Seven quantum particles joined as a network of 11 bonds: bounds from springs

Seven distinguishable particles of mass 1, except that number 6 has mass 2, move in the three-dimensional continuum at zero total momentum. They are bonded along 12, 13, 16, 23, 34, 35, 36, 37, 45, 56, 57, and H = Σpᵢ²/2mᵢ + Σ_bonds v(r), with ħ = 1. Bound the ground-state energy E for v = √r and v = r.

Bounds are rounded outwards (lower ones down, upper ones up), and the constants in their formulas in the safe direction. Percentages come from the printed numbers.

If the kinetic energy is at least Σap², with each p conjugate to its bond, then E is at least the sum of the lowest levels e(a) of ap² + v. The naive split divides each particle's 1/2m equally among its bonds. Any springs kr²/2 on the bonds give a split that wastes nothing: if their ground state has ⟨r²⟩ = (3/2)D on a bond, then a = kD²/2 and p = Σₗ⟨rₗ·r⟩pₗ/⟨r²⟩ (optimized Hall–Post). In the tables D, a and e are rounded down in turn, and sums count each bond of a row. For k = 1 the normal modes' z = ω² solve (z − 2)(2z² − 13z + 16)(z³ − 12z² + 40z − 34) = 0, and are 1.31, 1.65, 2, 3.75, 4.85, 6.95, so Σω = ΣD ≈ 10.62.
bonds | naive a | D | a
12 | 1/6 + 1/4 = 5/12 | 1.09724 | 0.60196
13 | 1/6 + 1/12 = 1/4 | 0.92768 | 0.43029
16 | 1/6 + 1/12 = 1/4 | 0.89450 | 0.40006
23 | 1/4 + 1/12 = 1/3 | 1.04083 | 0.54166
34, 37 | 1/12 + 1/4 = 1/3 | 1.03007 | 0.53052
35 | 1/12 + 1/8 = 5/24 | 0.85147 | 0.36250
36 | 1/12 + 1/12 = 1/6 | 0.76437 | 0.29213
45, 57 | 1/4 + 1/8 = 3/8 | 1.06343 | 0.56544
56 | 1/8 + 1/12 = 5/24 | 0.85204 | 0.36298

For v = √r, scaling gives e(a) ≥ 1.83339 a^(1/5). The best springs obey k ∝ 1/D^(3/4), solved by iteration (0.06 s) and rounded.
bond | naive e | e at k = 1 | tuned k | D | a | e
12 | 1.538 | 1.65641 | 0.71 | 1.27448 | 0.57662 | 1.64222
13 | 1.389 | 1.54884 | 0.83 | 1.02250 | 0.43388 | 1.55141
16 | 1.389 | 1.52644 | 0.87 | 0.96448 | 0.40464 | 1.52991
23 | 1.471 | 1.62181 | 0.74 | 1.19832 | 0.53130 | 1.61555
34 (×2) | 1.471 | 1.61508 | 0.75 | 1.17765 | 0.52007 | 1.60867
35 | 1.339 | 1.49663 | 0.9 | 0.92845 | 0.38790 | 1.51704
36 | 1.281 | 1.43340 | 1 | 0.80234 | 0.32187 | 1.46147
45 (×2) | 1.506 | 1.63580 | 0.73 | 1.22142 | 0.54453 | 1.62352
56 | 1.339 | 1.49703 | 0.91 | 0.90523 | 0.37284 | 1.50507
Summing over bonds gives E ≥ 15.700 (naive), 17.28232 (k = 1) and 17.28705 (tuned k). Parabolas α + 0.264 kr²/2 that touch v lie above it, so envelope theory gives Σα + (3/2)Σω ≤ 10.976 + 14.237 × √0.264, and E ≤ 18.292. A Gaussian with variances sD has ⟨H⟩ ≤ 3.5591/s + 13.807 s^(1/4), so E ≤ 17.365 at s = 1.02. Write it as exp(−ρ²/4s). Any function of this hyperradius ρ sees at most −0.79092∇² + 6.7740 √ρ in 18 dimensions, the operator that reproduces those terms, so E ≤ 17.349.
Thus 17.28705 ≤ E ≤ 17.349. Relative to the best upper bound, the three splits fall short by 9.5%, 0.38% and 0.36%, and the envelope misses by 5.4%. Tuning the springs closes 7% of the gap left at k = 1.

For v = r, scaling gives e(a) ≥ 2.3381 a^(1/3). The best springs obey k ∝ 1/√D, solved by iteration (0.06 s) and rounded.
bond | naive e | e at k = 1 | tuned k | D | a | e
12 | 1.746 | 1.97417 | 0.81 | 1.20343 | 0.58653 | 1.95716
13 | 1.472 | 1.76515 | 0.89 | 0.98551 | 0.43219 | 1.76775
16 | 1.472 | 1.72281 | 0.92 | 0.93661 | 0.40352 | 1.72776
23 | 1.621 | 1.90592 | 0.83 | 1.13540 | 0.53499 | 1.89806
34 (×2) | 1.621 | 1.89276 | 0.84 | 1.11832 | 0.52526 | 1.88649
35 | 1.386 | 1.66711 | 0.94 | 0.89857 | 0.37949 | 1.69276
36 | 1.286 | 1.55139 | 1 | 0.78790 | 0.31039 | 1.58306
45 (×2) | 1.686 | 1.93341 | 0.82 | 1.15945 | 0.55117 | 1.91701
56 | 1.386 | 1.66785 | 0.94 | 0.88544 | 0.36848 | 1.67623
Summing over bonds gives E ≥ 16.983 (naive), 19.90674 (k = 1) and 19.90978 (tuned k). Parabolas α + 0.896 kr²/2 that touch v lie above it, so envelope theory gives Σα + (3/2)Σω ≤ 7.030 + 14.852 × √0.896, and E ≤ 21.089. A Gaussian with variances sD has ⟨H⟩ ≤ 3.7130/s + 17.822 √s, so E ≤ 19.968 at s = 0.558. Functions of its hyperradius see at most −0.82512∇² + 4.2595 ρ in 18 dimensions, so E ≤ 19.955.
Thus 19.90978 ≤ E ≤ 19.955. Relative to the best upper bound, the three splits fall short by 15%, 0.24% and 0.23%, and the envelope misses by 5.7%. Tuning the springs closes 6% of the gap left at k = 1.